Stability against breakup of a negative biexciton with hole masses 10 and 3 and electron masses 5, 1 and 1 in a plane

Five point charges move in a continuous plane, with H = Σ pᵢ²/2mᵢ + Σᵢ<ⱼ qᵢqⱼ/rᵢⱼ and ħ = 1. Particles 1 to 5 have charges +1, −1, +1, −1, −1 and masses 10, 5, 3, 1, 1. E is the bottom of the spectrum, at zero total momentum, with identical particles symmetric in space. Labels such as 12 name groups of particles. Is there a bound state, and by how much?

All bounds are rounded outwards (lower ones down, upper ones up). Percentages come from the printed numbers and, except the first trial function's, are rounded down.

By the HVZ theorem the continuum starts at the lowest breakup into two fragments. A trial energy proves binding only against lower bounds on those. A fragment with no attraction counts as 0, and a pair with attraction −g/r and ν = 1/mᵢ + 1/mⱼ has −2g²/ν. Triples are bounded below by a verified local energy (Barta) or by their pairs, and quadruples by a splitting into triples. Upper bounds come from Gaussians or from their own breakups. Rounded outwards:
12: g = 1, ν = 0.3, energy [−6.6667, −6.6666]
14, 15: g = 1, ν = 1.1, energy [−1.8182, −1.8181]
23: g = 1, ν = 8/15, energy −3.75
34, 35: g = 1, ν = 4/3, energy −1.5
123: [−6.7124, −6.6794], at least 0.19% below its pair 12
124, 125: [−6.6825, −6.6666], not shown to be below its pair 12
134, 135: [−1.9932, −1.9757], at least 8.6% below its pair 14
145: [−2.0426, −2.0295], at least 11% below its pair 14
234, 235: [−3.7579, −3.7500], not shown to be below its pair 23
345: [−1.6876, −1.6706], at least 11% below its pair 34
1234, 1235: [−9.0009, −8.2273]
1245: [−6.6829, −6.6666]
1345: [−4.7279, −3.7526]
2345: [−3.7654, −3.7500]

The breakups, up to symmetry, are:
fragments | their charges | energy
345 + 12 | −1, 0 | [−8.3543, −8.3372]
1234 + 5 | 0, −1 | [−9.0009, −8.2273]
124 + 35 | −1, 0 | [−8.1825, −8.1666]
123 + 45 | +1, −2 | [−6.7124, −6.6794]
1245 + 3 | −2, +1 | [−6.6829, −6.6666]
145 + 23 | −1, 0 | [−5.7926, −5.7795]
234 + 15 | −1, 0 | [−5.5761, −5.5681]
1345 + 2 | 0, −1 | [−4.7279, −3.7526]
2345 + 1 | −2, +1 | [−3.7654, −3.7500]
134 + 25 | +1, −2 | [−1.9932, −1.9757]
245 + 13 | −3, +2 | 0
The threshold is in [−9.0009, −8.3372].

A first trial function is exp(−Σ aᵢⱼrᵢⱼ²), with a₁₂ = 17, a₁₄ = a₁₅ = 0.0087, a₂₃ = 0.037, a₃₄ = a₃₅ = 0.36 and the rest zero. Its kinetic energy is Σaν ≈ (17 × 0.3 + 2 × 0.0087 × 1.1 + 0.037 × 8/15 + 2 × 0.36 × 4/3) ≈ 6.10. Each ⟨1/r⟩ is √(2π/Ω), where Ω is the pair's resistance in a network of conductances aᵢⱼ: Ω₁₂ = 0.05878, Ω₁₃ = 18.55, Ω₁₄ = Ω₁₅ = 20.40, Ω₂₃ = 18.53, Ω₂₄ = Ω₂₅ = 20.38, Ω₃₄ = Ω₃₅ = 2.723, Ω₄₅ = 5.424. The potential energy is −10.34 + 0.5820 − 2 × 0.5550 − 0.5823 + 2 × 0.5552 − 2 × 1.519 + 1.076 ≈ −12.30. The total, about −6.20, is 31% short of −9.0009.

Sums of such Gaussians, symmetrized and with every aᵢⱼ locally optimized as a random search adds terms, under a growing cap on their widths, give in ball arithmetic the upper bounds U. Margins are relative, and rounded down.
Gaussians | U | margin below −9.0009 | below −8.3372 (no proof) | seconds
1 | −6.51 | −27.7% | −22.0% | 0.09
4 | −8.08 | −10.3% | −3.09% | 0.4
12 | −8.28 | −8.01% | −0.687% | 1.3
35 | −8.3890 | −6.80% | 0.621% | 2.9
100 | −8.4276 | −6.37% | 1.08% | 7.6
300 | −8.4362 | −6.28% | 1.18% | 34

The best U is 0.099 below the fragments' own upper bound, but two upper bounds prove nothing. Binding stays unproved until 1234 + 5 can be shown to lie above −8.4362. A separate splitting of H into triples gives E ≥ −10.699, so the binding energy is at most 2.37.

In the last trial state (⟨1/r⟩ is rounded so as to raise the energy, and ⟨r⟩ is uncertified):
pairs | qᵢqⱼ | ⟨1/r⟩ | ⟨r⟩ | ⟨r⟩ of the pair alone
12 | −1 | 12.780 | 0.161 | 0.150
13 | +1 | 1.9691 | 0.925 | –
14, 15 | −1 | 1.4629 | 1.35 | 0.550
23 | −1 | 2.4674 | 0.914 | 0.267
24, 25 | +1 | 1.3510 | 1.35 | –
34, 35 | −1 | 2.1509 | 1.09 | 0.667
45 | +1 | 0.93265 | 1.71 | –